Boundary terms in a cluster bound for the attractive Hubbard model on the decorated diamond lattice at n = 2/3

Spin-½ electrons move on an infinite three-dimensional lattice with sites A, B, C, D, E and F in each cell. Each cell's bonds, with the far end's cell offset in brackets, are A–C, B–C, B–D, B–E, B–F, D–A(1,0,0), E–A(0,1,0), F–A(0,0,1). Coordination numbers are 4 for A and B, and 2 for C, D, E and F.

  H = −Σ_bonds t T_ij + Σ_sites U d_i,

with T_ij = Σ_σ (c†_iσ c_jσ + h.c.), n_i = n_i↑ + n_i↓ and d_i = n_i↑ n_i↓. Here t = 1 and U = −8. There are n = 2/3 electrons per site, or 4 per cell, and e is the ground-state energy per site.

Take the cluster A000 B000 C000 D000 A100, with sites numbered 1 to 5 in that order. Sites are named by position, so B100 is site B of cell (1,0,0). Which equalities between the means of equivalent operators raise its lower bound on e most, starting from equal weights?

Bounds are rounded outwards (lower ones down, upper ones up). Gaps and percentages come from the printed numbers.

Averaging a ground state over the lattice's symmetries keeps its energy and gives equivalent terms equal means. The equivalent sites are A ~ B and C ~ D ~ E ~ F. So if a cluster operator h has the same total coefficient, for each type of term, as one cell of H − μ Σ n_i, then 6e − 4μ = ⟨h⟩, which is at least the lowest level λ of h over all sectors of particle number and Sᶻ. Each bound has its own best μ, and a cluster's means refer to a mixture of the lowest states of h with the right density. The cluster has the bonds 13 23 24 45. Equal weights give
  h = −2(T_13 + T_23 + T_24 + T_45) − (16/3)(d_1 + d_2 + d_5) − 16(d_3 + d_4) − μ[(2/3)(n_1 + n_2 + n_5) + 2(n_3 + n_4)],
and e ≥ −3.2520 at μ ≈ −4.54. The largest sector has 100 states. Some of the means that should agree are (uncertified)
  d_1 0.441, d_2 0.459;
  T_13 0.819, T_23 0.764;
  n_1 0.967, n_2 1.066.

Upper bounds come from trial states. Uncorrelated sites, filled at random so as to minimize just the on-site terms, have energy −8/3. A Hartree–Fock state with no appreciable local spins and about equal densities on equivalent sites gives e ≤ −2.9888. Separate rods holding 7/8 of the bonds, in matrix-product states of bond dimension 120, give e ≤ −2.9995. A gap is the distance from a lower bound to −2.9995, relative to the energy −8/3 + 2.9995 ≈ 0.3328 gained over the uncorrelated sites.

If operators O₁ and O₂ are equivalent in the lattice, a multiple of O₁ − O₂ may be added to h, and the best one forces ⟨O₁⟩ = ⟨O₂⟩. Below, operators are averaged over the permutations generated by (1 5)(3 4). We write P_ij = c†_i↑ c†_i↓ c_j↓ c_j↑ + h.c., X_ij = Σ_σ (c†_iσ c_jσ + h.c.) n_i,−σ and Y_ij = Σ_σ (c†_iσ c_jσ + h.c.)(n_i,−σ − n_j,−σ)². For the five types of operator whose means disagree most, among simple ones on up to three orbitals, imposing just the most violated relation gives
  n_2 T_13 − n_1 T_23, with mean 0.151: e ≥ −3.2490;
  n_2 − n_1, with mean 0.099: e ≥ −3.2516;
  n_2 n_3 − n_1 n_3, with mean 0.094: e ≥ −3.2478;
  P_13 − P_23, with mean 0.082: e ≥ −3.2500;
  Y_13 − Y_23, with mean 0.081: e ≥ −3.2512.
Each step below makes such trials and keeps the best, reoptimizing all coefficients. An arrow is a translation, and ~ another symmetry.
step | O₁ | O₂ | their sites | ⟨O₁⟩, ⟨O₂⟩ before | both after | lower bound | its rise as a share of the starting gap
1 | n_2 n_3 | n_1 n_3 | B000 C000 ~ A000 C000 | 0.218, 0.124 | 0.157 | −3.2478 | 1.7%
2 | Y_13 | Y_23 | A000 C000 ~ B000 C000 | 0.755, 0.656 | 0.702 | −3.2469 | 0.4%
3 | n_2 d_1 | n_1 d_2 | B000 A000 ~ A000 B000 | 0.443, 0.402 | 0.454 | −3.2253 | 8.6%
4 | n_2 | n_1 | B000 ~ A000 | 1.148, 0.926 | 1.000 | −3.2186 | 2.7%
5 | d_1 | d_2 | A000 ~ B000 | 0.448, 0.433 | 0.437 | −3.2025 | 6.4%
6 | n_3 d_2 | n_3 d_1 | C000 B000 ~ C000 A000 | 0.042, 0.038 | 0.040 | −3.2011 | 0.6%
7 | X_12 | X_21 | A000 B000 ~ B000 A000 | 0.141, 0.133 | 0.138 | −3.2007 | 0.2%
8 | T_13 | T_23 | A000 C000 ~ B000 C000 | 0.752, 0.749 | 0.750 | −3.2005 | 0.1%
9 | d_1 T_23 | d_2 T_13 | A000 B000 C000 ~ B000 A000 C000 | 0.186, 0.182 | 0.184 | −3.2005 | 0%

At step 3 the largest mismatch, 0.052 between n_2 and n_1, would have gained 0.0004, against 0.0216 for the one kept. Steps 1, 2, 3, 6, 7 and 9 bring in operators that h did not contain. Rounded to three decimals, the final certificate, at μ = −4.467, adds to h
  −1.745(n_2 n_3 − n_1 n_3) + 0.415(Y_13 − Y_23) − 1.427(n_2 d_1 − n_1 d_2) + 6.69(n_2 − n_1) + 12.484(d_1 − d_2) + 3.166(n_3 d_2 − n_3 d_1) + 0.56(X_12 − X_21) + 0.791(T_13 − T_23) + 0.112(d_1 T_23 − d_2 T_13).
With 0, 1, 2, … electrons the lowest levels are about 0.00, −0.67, −1.334, −1.302, −1.334, −0.98, −1.23, 1.80, 1.34, 6.27, 5.60. The proved minimum gives e ≥ [−1.3345 − 4.467 × 4]/6 ≥ −3.2005.

Optimizing the weights of H's terms imposes 3 relations and gives −3.2031. Whole families, with S_i the spin at i, S_ij = ½ c†_i σ c_j + h.c. (σ being the Pauli matrices) and R_kij = c†_k↑ c†_k↓ (c_i↓ c_j↑ + c_j↓ c_i↑) + h.c., add to that:
family | more relations | lower bound | share of that gap closed
+ X_ij | 3 | −3.2025 | 0.3%
+ n_i d_j | 3 | −3.2025 | 0.3%
+ S_i·S_j | 1 | −3.2026 | 0.2%
+ n_i n_j | 1 | −3.2027 | 0.2%
+ Y_ij | 1 | −3.2028 | 0.1%
+ P_ij | 1 | −3.2028 | 0.1%
+ d_i d_j | 1 | −3.2028 | 0.1%
+ S_k·S_ij | 1 | −3.2029 | 0.1%
+ n_k T_ij | 1 | −3.2029 | 0.1%
+ the families on up to two orbitals together | 11 | −3.2004 | 1.3%
+ the families on up to three orbitals together | 17 | −3.2002 | 1.4%
The first eight families' largest mismatches at the optimized weights are X_13 0.430 against X_23 0.423; n_1 d_3 0.041 against n_2 d_3 0.030; S_2·S_3 −0.039 against S_1·S_3 −0.041; n_1 n_3 0.172 against n_2 n_3 0.147; Y_13 0.668 against Y_23 0.663; P_23 0.469 against P_13 0.445; d_1 d_3 0.015 against d_2 d_3 0.011; S_2·S_13 −0.022 against S_1·S_23 −0.025.
The families d_k T_ij, R_kij, n_k S_i·S_j and d_k S_i·S_j, with four relations in all, gain next to nothing alone and have no row. The last row took 0.2 s from a warm start, and the nine chosen relations reach 99.4% of its gain over their starting point.

The gap 0.2007 of the best bound splits among the terms of H by the difference of their uncertified means:
term | coefficient per site | mean in the bound | in the best trial state | part of the gap
d_i on A and B | −8/3 | 0.4333 | 0.7406 | −0.819
d_i on C, D, E and F | −16/3 | 0.1960 | 0.0752 | 0.644
T_ij | −4/3 | 0.7494 | 0.4675 | 0.376

Result: −3.2002 ≤ e ≤ −2.9995, a gap of 60%. The lower bound comes from adding the families on up to three orbitals together, by a separate certificate that is not shown. The best mean-field energy found, −2.9888, is too high by 0.0107 to 0.2114.